Delsarte–Yudin bounds for 43 axes on ℝP³ with the flat-topped repulsion exp(−(r/0.6)³)

N = 43 undirected axes in ℝ⁴ act as classical particles. Two at an angle θ have the distance r = sin θ. (As unit quaternions they are orientations of a rigid body, and θ is half the rotation angle.) The energy E sums exp(−(r/0.6)³) over all 903 pairs, and E₀ is its minimum. Particles may coincide.

Bounds are rounded outwards (lower ones down, upper ones up). Gaps and the slack on the trial come from the printed bounds.

Write exp(−(r/0.6)³) as f(t), with t = cos²θ. The zonal polynomials of ℝP³ are P₁ = (4t − 1)/3, P₂ = (16t² − 12t + 1)/5, P₃ = (64t³ − 80t² + 24t − 1)/7, P₄ = (256t⁴ − 448t³ + 240t² − 40t + 1)/9, P₅ = (1024t⁵ − 2304t⁴ + 1792t³ − 560t² + 60t − 1)/11, … By the addition theorem, each structure factor S_k = 1 + (2/43) Σ_pairs P_k(t) is a sum of squares. For h = Σ c_k P_k,
E = 924.5 c₀ − 21.5 h(1) + Σ_pairs (f − h) + 21.5 Σ_(k≥1) c_k S_k,
so E₀ ≥ 924.5 c₀ − 21.5 h(1) if h ≤ f and c₁, c₂, … ≥ 0. Numerically f = 0.119 + 0.531 P₁ + 0.408 P₂ + 0.0679 P₃ − 0.0611 P₄ − 0.0430 P₅ − 0.0135 P₆ + … The negative P₄ term rules out h = f.

Linear programs find h, and interval arithmetic proves h ≤ f. The dual optimum (uncertified) gives a particle w partners at each contact point t, and its first negative S_k shows the least degree worth trying next.
degree | t (w) with w ≥ 0.01 | f(t) | lower bound | next S_k ≤ −0.002 (k ≤ 20) | seconds
1 | 0.232 (42) | 0.044 | 40.0 | S₂ = −6.8 | 0.03
2 | 0 (20.3), 0.449 (21.7) | 0.01, 0.151 | 74.47 | S₃ = −3.6 | 0.04
3 | 0 (17.9), 0.375 (22.9), 1 (1.2) | 0.01, 0.102, 1 | 78.53 | S₅ = −0.98 | 0.04
5 | 0.008 (18.9), 0.386 (22), 1 (1.1) | 0.01, 0.108, 1 | 78.73 | – | 0.05

The best of 300 descents puts the particles on 22 sites, to within r = 0.02: 21 sites holding 2 and 1 site holding 1. Between sites t runs from 0 to 0.563. Its S_k start 0.00028, 0.022, 0.091, 5.3, 1.1, 0.71. Its verified energy gives 78.73 ≤ E₀ ≤ 79.78. Random positions average 107.03, so the correlation energy (the amount that the upper bound saves) is 27.25. Relative to the correlation energy, the gap is 146% at degree 1, 19% at 2, 4.6% at 3 and 3.9% at 5.

A short certificate is exactly
h = 0.10841 + 0.4737 P₁ + 0.3452 P₂ + 0.062 P₃ + 0.0106 P₅,
with h ≤ f proved on 21 subintervals. It has h(1) = 0.99991 against f(1) = 1, so E₀ ≥ 78.72. Its slack on the trial is 1.06. From unrounded values, the S_k supply 50.7% of that, including S₂ (15.3%), S₃ (11.5%) and S₅ (23.6%). The table shares out the rest, assigning the trial's pairs to the nearest local minimum of f − h.
t | P₁, P₂, P₃, P₅ | f | h | pairs | share of slack
0.008 | −0.323, 0.181, −0.116, −0.05 | 0.01031 | 0.01031 | 444 | 11.9%
0.386 | 0.181, −0.25, 0.004, −0.054 | 0.10781 | 0.10780 | 438 | 37.2%
1 | 1, 1, 1, 1 | 1.00000 | 0.99991 | 21 | 0.2%

The same h gives E₀ ≥ 0.054205N² − 0.499955N for every N.
N | lower | trial's sites × occupancy | upper
41 | 70.62 | 20×2 + 1×1 | 71.78
42 | 74.61 | 20×2 + 2×1 | 75.76
43 | 78.72 | 21×2 + 1×1 | 79.78
44 | 82.942 | 22×2 | 83.937
45 | 87.26 | 1×3 + 21×2 | 88.44

Must particles come close? If all pairs have r ≥ r₀, h ≤ f is only needed there, and degree 20 gives E ≥ 78.88 for r₀ = 0.05, E ≥ 79.28 for r₀ = 0.1 and E ≥ 80.67 for r₀ = 0.2. The last exceeds the upper bound, so every ground state has a pair with r < 0.2.